Order of two Bloch levels at Γ in a rectangular lattice with plane group pm

A particle in the infinite continuum has H = −∇² + V, with

V = 0.1 C₁ − 0.05 C₂ − 0.05 C₃
C₁ = cos y
C₂ = cos x
C₃ = cos x sin y

The coordinates are the phases bᵢ·r of the cell's reciprocal basis, so ∇² = ∂x² + 0.5∂y², with energies in units of ħ²b₁²/2m. Reciprocal vectors G = (h, j) have integer entries, and |G|² = h² + 0.5j².

At Bloch vector k = (0, 0), sector A is even under (x, y) → (−x, y). Sector B is odd under (−x, y). Bound their lowest levels, E_A and E_B, and Δ = E_B − E_A.

Bounds are rounded outwards (lower ones down, upper ones up). Percentages and bounds on Δ come from the printed numbers.

Term by term V ≥ −(0.1×1 + 0.05×1 + 0.05×1) = −0.2, and subdividing the cell proves V ≥ v = −0.162.

Sector A has symmetrized waves of kinetic energy 0, 0.5, 0.5, …, of which seven are needed.

function | kinetic energy t | mean square
f₁ = 1 | 0 | 1
f₂ = cos y | 0.5 | 1/2
f₃ = cos x | 1 | 1/2
f₄ = cos x cos y | 1.5 | 1/4
f₅ = cos x sin y | 1.5 | 1/4
f₆ = cos 2y | 2 | 1/2
f₇ = cos x sin 2y | 3 | 1/4

C₁f₁ = f₂
C₂f₁ = f₃
C₃f₁ = f₅
Vf₁ = 0.1 f₂ − 0.05 f₃ − 0.05 f₅
C₁f₂ = (1/2) f₁ + (1/2) f₆
C₂f₂ = f₄
C₃f₂ = (1/2) f₇
Vf₂ = 0.05 f₁ − 0.05 f₄ + 0.05 f₆ − 0.025 f₇

So f₁ has energy θ = 0, and squared couplings (after normalization) w₂ = 0.1²/2 = 0.005, w₃ = 0.05²/2 = 0.00125 and w₅ = 0.05²/4 = 0.000625. Orthogonal to f₁ and f₂, H ≥ t + v ≥ 0.5 − 0.162 = 0.338. So E = −0.0118 is a lower bound if the Schur complement of H − E on f₁ and f₂ is nonnegative. Each other function lowers that by at most the product of its couplings over t + v − E, which leaves [[a, b], [b, c]], with
a = 0.0118 − 0.00125/0.8498 − 0.000625/1.3498 ≥ 0.00986
c = 0.2559 − 0.000625/1.3498 − 0.00125/1.8498 − (1/6400)/2.8498 ≥ 0.2547
b = 0.05
As a > 0 and ac ≥ b², E_A ≥ −0.0118. From above, f₁ + u f₂ has energy (0.1 u + 0.25 u²)/(1 + 0.5 u²), and u = −0.2 gives E_A ≤ −0.0098.

Sector B starts at t = 1, 1.5, 1.5, …, of which seven are needed.

function | t | mean square
g₁ = sin x | 1 | 1/2
g₂ = sin x cos y | 1.5 | 1/4
g₃ = sin x cos 2y | 3 | 1/4
g₄ = sin 2x | 4 | 1/2
g₅ = sin 2x sin y | 4.5 | 1/4
g₆ = sin 2x cos y | 4.5 | 1/4
g₇ = sin 2x sin 2y | 6 | 1/4

C₁g₁ = g₂
C₂g₁ = (1/2) g₄
C₃g₁ = (1/2) g₅
Vg₁ = 0.1 g₂ − 0.025 g₄ − 0.025 g₅
C₁g₂ = (1/2) g₁ + (1/2) g₃
C₂g₂ = (1/2) g₆
C₃g₂ = (1/4) g₇
Vg₂ = 0.05 g₁ + 0.05 g₃ − 0.025 g₆ − 0.0125 g₇

Here θ = 1, and w₂ = 0.1²/2 = 0.005, w₄ = 0.025² = 0.000625 and w₅ = 0.025²/2 = 0.0003125. Keeping g₁ and g₂, with E = 0.9898 below 1.5 − 0.162:
a = 0.0102 − 0.000625/2.8482 − 0.0003125/3.3482 ≥ 0.00988
c = 0.2551 − 0.00125/1.8482 − 0.0003125/3.3482 − (1/12800)/4.8482 ≥ 0.25431
b = 0.05
As a > 0 and ac ≥ b², E_B ≥ 0.9898. From above, g₁ + u g₂ has energy (1 + 0.1 u + 0.75 u²)/(1 + 0.5 u²), and u = −0.2 gives E_B ≤ 0.9902.

So far 0.9996 ≤ Δ ≤ 1.002, which already puts A lower. Now let P project on a sector's n functions of least kinetic energy, listed above or not. Ritz's upper bound ignores the rest. Schur's lower bound keeps the couplings to them, but lowers V to −0.162 among them. Aronszajn's lowers W = V + 0.162 ≥ 0 to WP(PWP)⁻¹PW, and also bounds the second level, which Temple's inequality needs.

sector | n | Ritz (upper) | Schur | Aronszajn | Temple | (upper − best lower)/splitting | time
A | 1 | 0.000 | −0.017 | −0.015 | −0.021 | 1.5% | 2 ms
A | 3 | −0.0098 | −0.0118 | −0.0118 | −0.0137 | 0.20% | 2 ms
A | 8 | −0.0114869 | −0.0114913 | −0.0114913 | −0.0115130 | 0.00044% | 2 ms
B | 1 | 1.000 | 0.985 | 0.986 | 0.982 | 1.4% | 2 ms
B | 3 | 0.99020 | 0.98985 | 0.98985 | 0.98825 | 0.035% | 2 ms
B | 8 | 0.98987348 | 0.98987264 | 0.98987265 | 0.98986541 | 8.3×10⁻⁵% | 3 ms

Hence 1.00135955 ≤ Δ ≤ 1.00136478, and A is lower. Among all the levels at this k (uncertified), E_A is band 1 and E_B is band 4.

First-order perturbation theory gives Δ = 1. Second order gives 0 − 0.005/0.5 − 0.00125/1 − 0.000625/1.5 ≈ −0.01167 for A, which is provably too low, by about 0.018% of |Δ|. For B it gives 1 − 0.005/0.5 − 0.000625/3 − 0.0003125/3.5 ≈ 0.98970, which is provably too low, by about 0.017% of |Δ|.

Against E_B ≈ 0.9898727 (from a more precise calculation), at n = 3 the Ritz value, 0.9901924, is 0.0003197 too high and the Schur bound, 0.9898556, is 0.0000171 too low. The omitted part of the state has mean kinetic energy 4.0 and mean potential −0.01 (uncertified), where the bound assumes −0.162. Giving every omitted function the least of their kinetic energies, 3, makes the Schur bound 0.9896607, which multiplies its error by 12. Using the floor −0.2 instead makes the Schur bound 0.9898510, which multiplies its error by 1.3.